3-state Potts chain, with J₁, J₃ and h

Each site of an infinite chain has a colour s, which is a, b or c. The energy is the sum over i of w = J₁δ(sᵢ₋₁, sᵢ) + J₃δ(sᵢ₋₃, sᵢ) − hδ(sᵢ, a). Bound the least energy per site, E₀, over all sequences, for (J₁, J₃, h) = (−1, 2, 2), (1, −2, 1), (5, −5, 6) and (2, 4, 3).

The colours other than a are equivalent, so after each step they are renamed in order of first appearance in the state. A sequence is a walk v → v′ on 14 states, the last three symbols, and w(x) is the cost of appending x. For any function u, u(v′) − u(v) telescopes, so E₀ ≥ min [w + u(v′) − u(v)] over all steps. Any cycle's mean cost is an upper bound, and the best u reaches the minimum mean cycle.

For (−1, 2, 2), no step is cheaper than appending a to baa, so E₀ ≥ −1 − 2 = −3. Let fₖ(v) = min [w + fₖ₋₁(v′)], with f₀ = 0, be the least cost of k steps from v.

v | w(a) | w(b) | w(c) | f₁ | f₂ | f₃ | f₄ | f₅
aaa | −1 | 0 | 0 | −1 | −2 | −3 | −4 | −7
aab | 0 | −1 | 0 | −1 | −2 | −4 | −7 | −10
aba | −1 | 0 | 0 | −1 | −4 | −5 | −6 | −7
abb | 0 | −1 | 0 | −1 | −3 | −6 | −9 | −10
abc | 0 | 0 | −1 | −1 | −3 | −6 | −9 | −10
baa | −3 | 2 | 0 | −3 | −4 | −5 | −6 | −7
bab | −2 | 1 | 0 | −2 | −3 | −6 | −7 | −9
bac | −2 | 2 | −1 | −2 | −3 | −6 | −7 | −10
bba | −3 | 2 | 0 | −3 | −6 | −7 | −8 | −9
bbb | −2 | 1 | 0 | −2 | −5 | −8 | −9 | −10
bbc | −2 | 2 | −1 | −2 | −5 | −8 | −9 | −10
bca | −3 | 2 | 0 | −3 | −6 | −7 | −8 | −9
bcb | −2 | 1 | 0 | −2 | −5 | −8 | −9 | −10
bcc | −2 | 2 | −1 | −2 | −5 | −8 | −9 | −10

Cutting the walk into free pieces of k steps gives E₀ ≥ min fₖ/k = −3, −3, −8/3, −9/4, −2. Karp's algorithm finds the cycle (aaabbb), which gives E₀ ≤ −5/3, leaving gaps of 40%, 40%, 30%, 18%, 10%. Gaps are relative to the full range of the energy per site, from the minimum to the maximum mean cycle, 10/3. Take u = min [fₖ + (5/3)k] over k = 0 to 5. Then no excess Δ = w + u(v′) − u(v) + 5/3 is negative:

v | u | Δ(a) | Δ(b) | Δ(c)
aaa | 0 | 2/3 | 0 | 0
aab | −5/3 | 8/3 | 0 | 1
aba | −2/3 | 0 | 4/3 | 2/3
abb | −7/3 | 4/3 | 0 | 1
abc | −7/3 | 4/3 | 1 | 0
baa | −4/3 | 0 | 10/3 | 4/3
bab | −1 | 0 | 4/3 | 1/3
bac | −5/3 | 2/3 | 3 | 0
bba | −8/3 | 0 | 16/3 | 8/3
bbb | −3 | 0 | 8/3 | 5/3
bbc | −3 | 0 | 11/3 | 2/3
bca | −8/3 | 0 | 14/3 | 10/3
bcb | −3 | 0 | 8/3 | 5/3
bcc | −3 | 0 | 11/3 | 2/3

Δ vanishes along bbb → bba → baa → aaa → aab → abb → bbb, which repeats (aaabbb), so E₀ = (4J₁ − 3h)/6 = −5/3. In all, 7 steps on 6 states lie on such cycles. The largest eigenvalue of their adjacency matrix is the root 1.1225 of x⁶ − 2, whose logarithm, 0.116, is the residual entropy per site. Now vary h alone. As E₀ is concave, certificates at the crossings and limits (not shown) prove the whole table.

a ground state | E₀ | range
(bbbccc) | −2/3 | h ≤ 0
(aaabbb) | (−4 − 3h)/6 | 0 ≤ h ≤ 10/3
(a) | 1 − h | h ≥ 10/3

For (1, −2, 1), no step is cheaper than appending a to aab, so E₀ ≥ −2 − 1 = −3.

v | w(a) | w(b) | w(c) | f₁ | f₂ | f₃ | f₄
aaa | −2 | 0 | 0 | −2 | −4 | −6 | −8
aab | −3 | 1 | 0 | −3 | −5 | −7 | −10
aba | −2 | 0 | 0 | −2 | −4 | −7 | −9
abb | −3 | 1 | 0 | −3 | −5 | −6 | −9
abc | −3 | 0 | 1 | −3 | −5 | −7 | −10
baa | 0 | −2 | 0 | −2 | −5 | −7 | −9
bab | −1 | −1 | 0 | −1 | −4 | −6 | −8
bac | −1 | −2 | 1 | −2 | −5 | −7 | −9
bba | 0 | −2 | 0 | −2 | −3 | −6 | −8
bbb | −1 | −1 | 0 | −1 | −3 | −4 | −7
bbc | −1 | −2 | 1 | −2 | −3 | −5 | −8
bca | 0 | −2 | 0 | −2 | −4 | −7 | −9
bcb | −1 | −1 | 0 | −1 | −3 | −5 | −8
bcc | −1 | −2 | 1 | −2 | −4 | −5 | −7

So E₀ ≥ min fₖ/k = −3, −5/2, −7/3, −5/2. Karp's algorithm finds the cycle (aab), which gives E₀ ≤ −7/3, leaving gaps of 22%, 5.6%, 0, 5.6%. Gaps are relative to the full range, 3. Take u = min [fₖ + (7/3)k] over k = 0 to 4. Then no excess Δ = w + u(v′) − u(v) + 7/3 is negative:

v | u | Δ(a) | Δ(b) | Δ(c)
aaa | 0 | 1/3 | 5/3 | 5/3
aab | −2/3 | 0 | 10/3 | 7/3
aba | 0 | 0 | 7/3 | 2
abb | −2/3 | 0 | 4 | 3
abc | −2/3 | 0 | 3 | 4
baa | −1/3 | 8/3 | 0 | 2
bab | 0 | 4/3 | 2/3 | 5/3
bac | −1/3 | 5/3 | 0 | 3
bba | 0 | 2 | 1/3 | 2
bbb | 0 | 4/3 | 4/3 | 7/3
bbc | 0 | 4/3 | 1/3 | 10/3
bca | 0 | 2 | 0 | 7/3
bcb | 0 | 4/3 | 4/3 | 7/3
bcc | 0 | 4/3 | 1/3 | 10/3

Δ vanishes along aab → aba → baa → aab, which repeats (aab), so E₀ = (J₁ + 3J₃ − 2h)/3 = −7/3. The only other such cycle, (abc), shares no state with it, so there is no residual entropy. Now vary h alone.

a ground state | E₀ | range
(bbc) | −5/3 | h ≤ −1
(abc) | (−6 − h)/3 | −1 ≤ h ≤ 1
(aab) | (−5 − 2h)/3 | 1 ≤ h ≤ 2
(a) | −1 − h | h ≥ 2

For (5, −5, 6), no step is cheaper than appending a to aab, so E₀ ≥ −5 − 6 = −11.

v | w(a) | w(b) | w(c) | f₁ | f₂ | f₃ | f₄
aaa | −6 | 0 | 0 | −6 | −12 | −18 | −24
aab | −11 | 5 | 0 | −11 | −17 | −22 | −33
aba | −6 | 0 | 0 | −6 | −11 | −22 | −28
abb | −11 | 5 | 0 | −11 | −16 | −22 | −28
abc | −11 | 0 | 5 | −11 | −16 | −22 | −32
baa | −1 | −5 | 0 | −5 | −16 | −22 | −27
bab | −6 | 0 | 0 | −6 | −12 | −17 | −28
bac | −6 | −5 | 5 | −6 | −16 | −21 | −28
bba | −1 | −5 | 0 | −5 | −11 | −17 | −23
bbb | −6 | 0 | 0 | −6 | −11 | −17 | −23
bbc | −6 | −5 | 5 | −6 | −11 | −17 | −27
bca | −1 | −5 | 0 | −5 | −11 | −21 | −26
bcb | −6 | 0 | 0 | −6 | −11 | −17 | −27
bcc | −6 | −5 | 5 | −6 | −11 | −17 | −23

So E₀ ≥ min fₖ/k = −11, −17/2, −22/3, −33/4. Karp's algorithm finds the cycle (aab), which gives E₀ ≤ −22/3, leaving gaps of 34%, 11%, 0, 8.6%. Gaps are relative to the full range, 32/3. Take u = min [fₖ + (22/3)k] over k = 0 to 4. Then no excess Δ = w + u(v′) − u(v) + 22/3 is negative:

v | u | Δ(a) | Δ(b) | Δ(c)
aaa | 0 | 4/3 | 11/3 | 11/3
aab | −11/3 | 0 | 37/3 | 22/3
aba | 0 | 0 | 22/3 | 6
abb | −11/3 | 0 | 16 | 11
abc | −11/3 | 0 | 11 | 16
baa | −4/3 | 23/3 | 0 | 5
bab | 0 | 4/3 | 11/3 | 11/3
bac | −4/3 | 8/3 | 0 | 10
bba | 0 | 5 | 7/3 | 6
bbb | 0 | 4/3 | 22/3 | 22/3
bbc | 0 | 4/3 | 7/3 | 37/3
bca | 0 | 5 | 1 | 22/3
bcb | 0 | 4/3 | 22/3 | 22/3
bcc | 0 | 4/3 | 7/3 | 37/3

Δ vanishes along aab → aba → baa → aab, which repeats (aab), so E₀ = (J₁ + 3J₃ − 2h)/3 = −22/3. No other cycle ties. Now vary h alone.

a ground state | E₀ | range
(bbc) | −10/3 | h ≤ −5
(abc) | (−15 − h)/3 | −5 ≤ h ≤ 5
(aab) | (−10 − 2h)/3 | 5 ≤ h ≤ 10
(a) | −h | h ≥ 10

For (2, 4, 3), no step is cheaper than appending a to bab, so E₀ ≥ −3.

v | w(a) | w(b) | w(c) | f₁ | f₂ | f₃ | f₄
aaa | 3 | 0 | 0 | 0 | 0 | 0 | −3
aab | 1 | 2 | 0 | 0 | 0 | −3 | −4
aba | 3 | 0 | 0 | 0 | −3 | −3 | −6
abb | 1 | 2 | 0 | 0 | −3 | −4 | −6
abc | 1 | 0 | 2 | 0 | −3 | −4 | −6
baa | −1 | 4 | 0 | −1 | −1 | −1 | −3
bab | −3 | 6 | 0 | −3 | −3 | −6 | −6
bac | −3 | 4 | 2 | −3 | −3 | −6 | −6
bba | −1 | 4 | 0 | −1 | −3 | −3 | −6
bbb | −3 | 6 | 0 | −3 | −4 | −6 | −6
bbc | −3 | 4 | 2 | −3 | −4 | −6 | −6
bca | −1 | 4 | 0 | −1 | −3 | −3 | −6
bcb | −3 | 6 | 0 | −3 | −4 | −6 | −6
bcc | −3 | 4 | 2 | −3 | −4 | −6 | −6

So E₀ ≥ min fₖ/k = −3, −2, −2, −3/2. Karp's algorithm finds the cycle (ab), which gives E₀ ≤ −3/2, leaving gaps of 20%, 6.7%, 6.7%, 0. Gaps are relative to the full range, 15/2. Take u = min [fₖ + (3/2)k] over k = 0 to 4. Then no excess Δ = w + u(v′) − u(v) + 3/2 is negative:

v | u | Δ(a) | Δ(b) | Δ(c)
aaa | 0 | 9/2 | 3/2 | 3/2
aab | 0 | 5/2 | 7/2 | 3/2
aba | 0 | 9/2 | 0 | 0
abb | 0 | 5/2 | 2 | 0
abc | 0 | 5/2 | 0 | 2
baa | 0 | 1/2 | 11/2 | 3/2
bab | −3/2 | 0 | 9 | 3
bac | −3/2 | 0 | 7 | 5
bba | 0 | 1/2 | 4 | 0
bbb | −3/2 | 0 | 15/2 | 3/2
bbc | −3/2 | 0 | 11/2 | 7/2
bca | 0 | 1/2 | 4 | 0
bcb | −3/2 | 0 | 15/2 | 3/2
bcc | −3/2 | 0 | 11/2 | 7/2

Δ vanishes along bab → aba → bab, which repeats (ab), so E₀ = −h/2 = −3/2. Other cycles, such as (abac), have no excess either. In all, 4 steps on 3 states lie on such cycles. The largest eigenvalue of their adjacency matrix is the root 1.4142 of x² − 2, whose logarithm, 0.347, is the residual entropy per site. Now vary h alone.

a ground state | E₀ | range
(bc) | 0 | h ≤ 0
(ab) | −h/2 | 0 ≤ h ≤ 12
(a) | 6 − h | h ≥ 12